Weighted cluster bounds for the spinless t–V model on the anisotropic triangular lattice at n = 1/2

Spinless fermions move on an infinite two-dimensional lattice. The bond vectors, in the lattice basis, are of two types:
  α (sides): (1,0), (0,1), with t = 1, V = 1
  β (one diagonal): (1,1), with t = 0.5, V = 0.5
Each site has six bonds.

  H = Σ_bonds [−t T_ij + V q_i q_j],

with T_ij = c†_i c_j + h.c. and q_i = n_i − ½. There are n = 1/2 fermions per site, and e is the ground-state energy per site. How well do clusters of 2 to 14 sites bound e from below?

Bounds are rounded outwards (lower ones down, upper ones up). Unless stated otherwise, gaps and percentages come from the printed numbers.

Single bonds. First write H as a sum of two-site operators h.
  α, 2 per cell: h = −T_12 + q_1 q_2. With N = 0 to 2 fermions the lowest levels are 0.25, −1.25 and 0.25.
  β, 1 per cell: h = −0.5 T_12 + 0.5 q_1 q_2. The levels are 0.125, −0.625 and 0.125.
The minima add, so e ≥ 2 × (−1.25) − 0.625 = −3.1250.

Upper bounds come from trial states. Uncorrelated sites, filled at random, have energy 0. A Hartree–Fock state with about equal densities on all sites gives e ≤ −0.9367. Separate strips holding 13/15 of the bonds, in matrix-product states of bond dimension 50, give e ≤ −0.8915. A gap is the distance from a lower bound to −0.9367, relative to the energy 0.9367 gained over the uncorrelated sites.

Anderson's clusters. Averaging a ground state over the lattice's symmetries keeps its energy and gives equivalent terms equal means. So if a cluster operator h has the same total coefficient, for each type of term, as one cell of H − μ Σ q_i, then e = ⟨h⟩, which is at least the lowest level λ of h over all sectors of particle number. Each bound has its own best μ, and a cluster's means refer to a mixture of the lowest states of h with the right density. The table gives the lower bound on e when each total is shared equally, and when the shares are optimized. Sites are named by position, so 10 is the site at (1,0).
row | sites | shape | bonds | largest sector | equal weights | optimized | gap | seconds
(a) | 00 01 11 | triangle | 2α 1β | 3 | −1.6915 | −1.6698 | 78% | <0.1
(b) | 00 01 10 11 | two triangles | 4α 1β | 6 | −1.5078 | −1.3522 | 44% | <0.1
(c) | 00 01 02 11 12 | three triangles | 5α 2β | 10 | −1.3849 | −1.2754 | 36% | <0.1
(d) | 00 01 02 10 11 12 | four triangles | 7α 2β | 20 | −1.3205 | −1.2301 | 31% | <0.1
(e) | 00 01 10 11 12 21 | four triangles | 6α 3β | 20 | −1.4151 | −1.2449 | 33% | <0.1
(f) | 00 01 10 11 12 21 22 | six triangles | 8α 4β | 35 | −1.2909 | −1.1650 | 24% | <0.1
(g) | 00 01 02 10 11 12 21 22 | seven triangles | 10α 4β | 70 | −1.2284 | −1.1333 | 21% | 0.3
(h) | 00 01 02 10 11 12 20 21 22 | eight triangles | 12α 4β | 126 | −1.2168 | −1.1246 | 20% | 0.2
(i) | 00 01 02 10 11 12 21 22 23 | eight triangles | 11α 5β | 126 | −1.2487 | −1.1323 | 21% | 0.7
(j) | 00 01 02 10 11 12 13 21 22 23 | ten triangles | 13α 6β | 252 | −1.2181 | −1.1139 | 19% | 0.9
(k) | 00 01 02 10 11 12 13 21 22 23 32 33 | 13 triangles | 16α 8β | 924 | −1.1811 | −1.0885 | 16% | 2
(l) | 00 01 02 10 11 12 13 20 21 22 23 31 32 33 | 16 triangles | 20α 9β | 3432 | −1.1616 | −1.0693 | 14% | 4
With equal weights (e), (i) and (j) each lose to some smaller cluster. Optimized, (g) with 8 sites beats every equal-weight row.

Number the sites as listed, from 1. Row (a) has bonds α 12 23, β 13. Its optimized weights, at μ = 2, round to
  h = −2(T_12 + T_23)/2 − 0.5 T_13 + 2(q_1 q_2 + q_2 q_3)/2 + 0.5 q_1 q_3 − (q_1 + q_3)/2 − q_2.
With 0, 1, 2, … fermions the lowest levels are about 1.62, −1.670, −1.670, −0.38. The proved minimum gives e ≥ −1.6698.

Row (c) has bonds α 12 23 24 35 45, β 14 25. Its optimized weights, at μ = 0.93, round to
  h = −0.05 T_12 − 0.49 T_23 − 0.5 T_24 − 0.46 T_35 − 0.5 T_45 − 0.07 T_14 − 0.43 T_25 + 0.64 q_1 q_2 + 0.23 q_2 q_3 + 0.74 q_2 q_4 + 0.08 q_3 q_5 + 0.31 q_4 q_5 + 0.48 q_1 q_4 + 0.02 q_2 q_5 − 0.03 q_1 − 0.47 q_2 + 0.01 q_3 − 0.15 q_4 − 0.29 q_5.
The levels are about 1.09, −0.99, −1.275, −1.278, −1.00, 0.16. The proved minimum gives e ≥ −1.2781. A separate certificate, not shown, has less rounded coefficients, and its own minimum over all particle numbers gives −1.2754.

Row (d) has bonds α 12 14 23 25 36 45 56, β 15 26. Its optimized weights, at μ = 1, round to
  h = −0.48(T_12 + T_56)/2 − 0.51(T_14 + T_36)/2 − 0.54(T_23 + T_45)/2 − 0.47 T_25 − 0.5(T_15 + T_26)/2 + 1.04(q_1 q_2 + q_5 q_6)/2 − 0.21(q_1 q_4 + q_3 q_6)/2 + 0.44(q_2 q_3 + q_4 q_5)/2 + 0.73 q_2 q_5 + 0.5(q_1 q_5 + q_2 q_6)/2 − 0.22(q_1 + q_6)/2 − 0.56(q_2 + q_5)/2 − 0.22(q_3 + q_4)/2.
The levels are about 1.12, −0.73, −1.189, −1.232, −1.224, −0.99, 0.12. The proved minimum gives e ≥ −1.2320. A separate certificate with less rounded coefficients gives −1.2301.

Row (h) has bonds α 12 14 23 25 36 45 47 56 58 69 78 89, β 15 26 48 59. In its certificate, at μ = 0.91, h is the sum over rows of the coefficient times the average of the operators.
operators | equal share | mean at equal shares (uncertified) | optimized coefficient, rounded
T_ij on α bonds, total −2:
  T_12, T_14, T_69, T_89 | 1/3 | 0.50 | −0.56
  T_23, T_36, T_47, T_78 | 1/3 | 0.58 | −0.35
  T_25, T_45, T_56, T_58 | 1/3 | 0.28 | −1.09
T_ij on β bonds, total −0.5:
  T_15, T_59 | 1/2 | 0.51 | −0.27
  T_26, T_48 | 1/2 | 0.13 | −0.23
q_i q_j on α bonds, total 2:
  q_1 q_2, q_1 q_4, q_6 q_9, q_8 q_9 | 1/3 | −0.07 | 0.46
  q_2 q_3, q_3 q_6, q_4 q_7, q_7 q_8 | 1/3 | −0.10 | 0.33
  q_2 q_5, q_4 q_5, q_5 q_6, q_5 q_8 | 1/3 | −0.03 | 1.21
q_i q_j on β bonds, total 0.5:
  q_1 q_5, q_5 q_9 | 1/2 | −0.06 | 0.27
  q_2 q_6, q_4 q_8 | 1/2 | 0.002 | 0.23
q_i, total −0.91:
  q_1, q_9 | 2/9 | −0.01 | −0.16
  q_2, q_4, q_6, q_8 | 4/9 | 0.004 | −0.43
  q_3, q_7 | 2/9 | 0.06 | −0.01
  q_5 | 1/9 | −0.13 | −0.31
The levels are about 1.08, −0.38, −0.77, −1.07, −1.125, −1.126, −1.06, −0.93, −0.67, 0.17. The proved minimum gives e ≥ −1.1256. A separate certificate with less rounded coefficients gives −1.1246. Equal weights let ⟨T_15⟩ exceed ⟨T_26⟩ by 0.38, and the optimum brings both to about 0.27.

Reweighting (h) gains 0.0922, or 33% of its gap at equal weights. By the unrounded bounds of separate runs, reweighting only T_ij gives 68% of that gain, only q_i q_j gives 38% and only q_i gives 13%. Reweighting all but T_ij gives 49%, all but q_i q_j gives 93% and all but q_i gives 81%.

The gap 0.1879 of (h) splits among the terms of H by the difference of their uncertified means:
term | coefficient per site | mean in the bound | in the best trial state | part of the gap
T_ij on α bonds | −2 | 0.426 | 0.387 | 0.078
T_ij on β bonds | −0.5 | 0.267 | 0.168 | 0.050
q_i q_j on α bonds | 2 | −0.066 | −0.037 | 0.058
q_i q_j on β bonds | 0.5 | −0.011 | −0.007 | 0.002

Result: −1.0693 ≤ e ≤ −0.9367, a gap of 14%. The lower bound comes from row (l), by a separate certificate that is not shown.